Lower bounds from spin-reflection positivity for a complete bipartite graph of 2 and 6 sites in the Hubbard model

The eight sites have one orbital each, and the 12 bonds are 2–3, 1–3, 1–4, 1–5, 1–6, 1–7, 1–8, 2–4, 2–5, 2–6, 2–7 and 2–8. The Hamiltonian is H = −Σ tᵢⱼhᵢⱼ + U Σ nᵢ↑nᵢ↓, where hᵢⱼ = Σσ (c†ᵢσ cⱼσ + h.c.) hops along a bond. The hopping tᵢⱼ is 0.5 on 1–3, and 1 on the other bonds, with U = 12.

E(M) is the lowest energy of this finite lattice model with eight electrons and Sᶻ = M, that is, with total spin at least M. We certify these energies and the spin gap.

Bounds are rounded outwards (lower ones down, upper ones up), unless marked ≈. Differences and percentages come from the printed numbers.

Sites 3, 4, 5, 6, 7 and 8 form one sublattice, against two in the other, and we start from half the difference, M = 2. Exchange particles and holes for the down spins, with a sign on one sublattice. A state becomes a 28×28 matrix W, indexed by the occupations a of six up electrons and b of six down holes. H acts as L(W) = TW + WT + D∘W, where T is the spinless hopping, ∘ multiplies entries, and D(a, b) = 72 − 12a·b. The cross term is minus a Gram matrix.

Replacing a Hermitian W by |W| can't raise that term and changes no other, so some lowest state has W₀ ⪰ 0 (Lieb). If W ≻ 0 and L(W) ⪰ eW, then E(2) tr(W₀W) = tr(W₀L(W)) ≥ e tr(W₀W). This matrix form of Barta's bound needs only 28×28 factorizations for 784 amplitudes. The one-electron levels are ±3.337, ±0.335 and 0 (four times). W = 1 has L(W) = 2T, so the lowest six give e ≈ 2×(−3.672) = −7.344. The best determinant found gives −1.78554 and a converged Lanczos vector −2.02692. Errors below are measured from the latter, as shares of the correlation energy between the two, 0.24138.

The matrix exp(−βT) is a projected spin-density-wave state, and multiplying its entries by exp(−gD), a Gutzwiller factor, keeps it positive. With tr W² = 1 and δ = 10⁻⁷ added to the diagonal, the largest e and the Rayleigh quotient bracket E(2) (a dash is below −100):

β | g = 0 | g = 0.05 | g = 0.1 | g = 0.2 | g = 0.3
0.07 | [−4.7, −1.05] | [−5.8, −0.6] | [−6.5, −0.3] | [−7.1, −0.1] | [−7.3, 0.0]
0.15 | [−3.2, −1.56] | [−4.3, −1.19] | [−5.6, −0.7] | [−6.8, −0.2] | [−7.2, 0.0]
0.2 | [−7.4, −1.55] | [−3.6, −1.41] | [−5.1, −0.9] | [−6.6, −0.3] | [−7.2, −0.1]
0.4 | [−47, −0.2] | [−5.1, −1.61] | [−3.9, −1.48] | [−6.1, −0.5] | [−7.0, −0.1]
0.7 | [–, 1.9] | [−10.8, −0.9] | [−3.4, −1.66] | [−5.9, −0.8] | [−7.0, −0.2]
1.5 | [–, 3.7] | [−16, 0.0] | [−5.0, −1.52] | [−6.1, −1.0] | [−7.1, −0.3]

The best lower bound here, at β = 0.15 and g = 0, errs by 486%, and the best upper bound, at β = 0.7 and g = 0.1, by 152%. Lanczos vectors grown from W = 1 needn't be positive, so δ is tuned for their lower bounds.

steps | least eigenvalue of W | δ | E(2) ≥ | error | E(2) ≤ | error
4 | 0.1 | 0.03 | −2.86 | 345% | −1.652 | 155%
8 | 0.02 | 0.03 | −3.07 | 432% | −1.960 | 28%
12 | 0.03 | 0.003 | −2.32 | 121% | −2.02657 | 0.14%
16 | 0.03 | 3×10⁻⁴ | −2.071 | 18% | −2.02691 | 0.0041%

After 31 Lanczos steps, W's eigenvalues begin 0.864, 0.164, 0.164, 0.164 and 0.164. With δ = 10⁻⁷ it proves −2.02694 ≤ E(2) ≤ −2.02692, in <0.01 s. Other sectors go the same way.

M | size of W | free electrons | E(M) ≥ | E(M) ≤ | E(M) − E(M − 1)
0 | 70 | −7.344 | −2.0270 | −2.0269 | –
1 | 56 | −7.344 | −2.0270 | −2.0269 | [−0.0001, 0.0001]
2 | 28 | −7.344 | −2.0270 | −2.0269 | [−0.0001, 0.0001]
3 | 8 | −6.674 | −1.3594 | −1.3593 | [0.6675, 0.6677]
4 | 1 | 0.000 | 0.0000 | 0.0000 | [1.3593, 1.3594]

So E(2) belongs to a quintet, no state lies more than 0.0001 below it, and the lowest state of higher spin is 0.6675 to 0.6677 above it, against 0.670 for free electrons.